Lower bounds from smaller clusters, for a biexciton with hole masses 3 and 1 and electron masses 5 and 1.5

Four point charges move in continuous three-dimensional space, with H = Σ pᵢ²/2mᵢ + Σᵢ<ⱼ qᵢqⱼ/rᵢⱼ and ħ = 1. Particles 1 to 4 have charges −1, +1, −1, +1 and masses 5, 3, 1.5, 1. E is the bottom of the spectrum, at zero total momentum. Labels such as 12 name groups of particles. Bound E by splitting H.

Bounds are rounded outwards (lower ones down, upper ones up), with the hydrogen molecules' inverse masses rounded down. Gaps, and percentages of them, come from the printed numbers.

If H is split into pieces, E is at least the sum of their ground energies. An attraction −g/r with kinetic energy νk²/2, where the momentum k is conjugate to the separation, has the ground energy −g²/(2ν). An isolated pair has ν = 1/mᵢ + 1/mⱼ:
attracting pairs | g | ν | energy alone
12 | 1 | 8/15 | −0.9375
14 | 1 | 1.2 | −5/12
23 | 1 | 1 | −0.5
34 | 1 | 5/3 | −0.3

Drop the repulsions (13, 24) and divide each particle's kinetic energy equally among its attractions. Rounded down, the pairs get ν₁₂ = 4/15; ν₁₄ = 0.6; ν₂₃ = 0.5; ν₃₄ = 5/6, so E ≥ −½[1/(4/15) + 1/0.6 + 1/0.5 + 1/(5/6)] ≥ −4.3084. Better, particle 1 gives all to 12; 2 gives all to 12; 3 gives 0.83 to 23 and 0.17 to 34; 4 gives 0.56 to 14 and 0.44 to 34. Then ν₁₂ = 8/15; ν₁₄ = 0.56; ν₂₃ = ν₃₄ = 0.5533, and E ≥ −½[1/(8/15) + 1/0.56 + 2 × 1/0.5533] ≥ −3.6377.

At zero total momentum p₁ can be eliminated, and any combination Σcₙpₙ with cⱼ − cᵢ = 1 (and c₁ = 0) is conjugate to the separation of i and j. A semidefinite program picks
k₁₂ = p₂ + 0.546p₃ + 0.332p₄, ν₁₂ = 0.489
k₁₄ = 0.117p₂ + 0.275p₃ + p₄, ν₁₄ = 0.823
k₂₃ = −0.198p₂ + 0.802p₃ + 0.194p₄, ν₂₃ = 0.741
k₃₄ = −0.058p₂ − 0.44p₃ + 0.56p₄, ν₃₄ = 0.936
To three decimals, Σνk² is 0.532p₂² + 0.866p₃² + 1.198p₄² + 0.399p₂·p₃ + 0.4p₂·p₄ + 0.399p₃·p₄, and twice the kinetic energy is 0.533p₂² + 0.867p₃² + 1.2p₄² + 0.4p₂·p₃ + 0.4p₂·p₄ + 0.4p₃·p₄. Unrounded, the latter minus the former is positive semidefinite. So E ≥ −½[1/0.489 + 1/0.823 + 1/0.741 + 1/0.936] ≥ −2.8390.

A triple can also keep part of a repulsion. Each takes a positive part of the kinetic form, which fixes its three ν (rounded here, with their shares of the isolated values; the rest of each is spent in triples that lack that pair). Its energy is at least inf (hφ)/φ for its Hamiltonian h and any φ > 0 (Barta). Here log φ is a polynomial of 255 terms in compactified distances, and Bernstein expansions verify the infimum. With optimized shares:
124: potential −0.48/r₁₂ − 0.74/r₁₄ + 0.69/r₂₄, with ν₁₂ = 0.2532 (47%), ν₁₄ = 0.5870 (49%), ν₂₄ = 0.2728 (20%). Its pair 14 alone would have −0.4664, and the triple is above −0.47060.
123: potential −0.52/r₁₂ − 0.73/r₂₃ + 0.73/r₁₃, with ν₁₂ = 0.2784 (52%), ν₂₃ = 0.5434 (54%), ν₁₃ = 0.1337 (15%). Its pair 23 alone would have −0.4903, and the triple is above −0.49535.
234: potential −0.27/r₂₃ − 0.52/r₃₄ + 0.31/r₂₄, with ν₂₃ = 0.3761 (38%), ν₃₄ = 0.7731 (46%), ν₂₄ = 0.1218 (9.1%). Its pair 34 alone would have −0.1749, and the triple is above −0.17770.
134: potential −0.26/r₁₄ − 0.48/r₃₄ + 0.27/r₁₃, with ν₁₄ = 0.4693 (39%), ν₃₄ = 0.7612 (46%), ν₁₃ = 0.0504 (5.8%). Its pair 34 alone would have −0.1513, and the triple is above −0.15916.
So E ≥ −0.47060 − 0.49535 − 0.17770 − 0.15916 ≥ −1.3029.

Alternatively, keep all six forces. At each distance R of its nuclei, a hydrogen molecule's electrons lie above the clamped curve W(R), which includes 1/R and is bounded below separately. Let −ε(s) be the resulting lower bound on the nuclear motion sk²/2 + W, so that ε(0) = 1.1746. Reversing all charges, let 2 and 4 play the molecule's electrons, with an inverse mass of at least a = 0.3333, and keep only the relative motion of 1 and 3, whose inverse masses, rounded down, add up to ν = 0.8666. Scaling gives s = ν/a ≥ 2.6, and E ≥ −ε/a = −1.0118/0.3333 ≥ −3.0358. Better, give a share θ of the whole potential to this molecule, with a = 0.3333, and the rest to a second, of opposite charges, in which 1 and 3 play the electrons, with inverse mass b = 0.2. What is left lets the nuclei vibrate with s = (0.8666 − 2b)/a ≥ 1.3 and (1.3333 − 2a)/b ≥ 3.3. So E ≥ −1.0118θ²/a − 1.0118(1 − θ)²/b, whose maximum, near θ = 0.625, is at least −1.8973. The value ε = 1.0118 isn't set by the well, but is all that is proved about W beyond R = 170.

From above, the separately calculated fragments 12 + 34 give E ≤ −1.2375, which 200 correlated Gaussians don't improve. Relative to that energy:
pieces | E ≥ | gap | seconds
pairs, equal shares | −4.3084 | 248% | –
pairs, tuned shares | −3.6377 | 194% | –
pairs, mixed momenta | −2.8390 | 129% | 0.03
triples | −1.3029 | 5.3% | 120
one hydrogen molecule | −3.0358 | 145% | –
two hydrogen molecules | −1.8973 | 53% | –
Thus −1.3029 ≤ E ≤ −1.2375, from the row for triples. Triples close 96% of the gap that pairs leave.

The rest is uncertified. The triples' own trial energies add up to −1.2919, so up to about 17% of their gap comes from bounding them, and the rest from the splitting. With the repulsions dropped, the best triples would give about −2.77. The last column is the loss, relative to |E|, of the best splitting without that triple and its copies.
triple | loss without it
124 | 22%
123 | 30%
234 | 8.9%
134 | 8.1%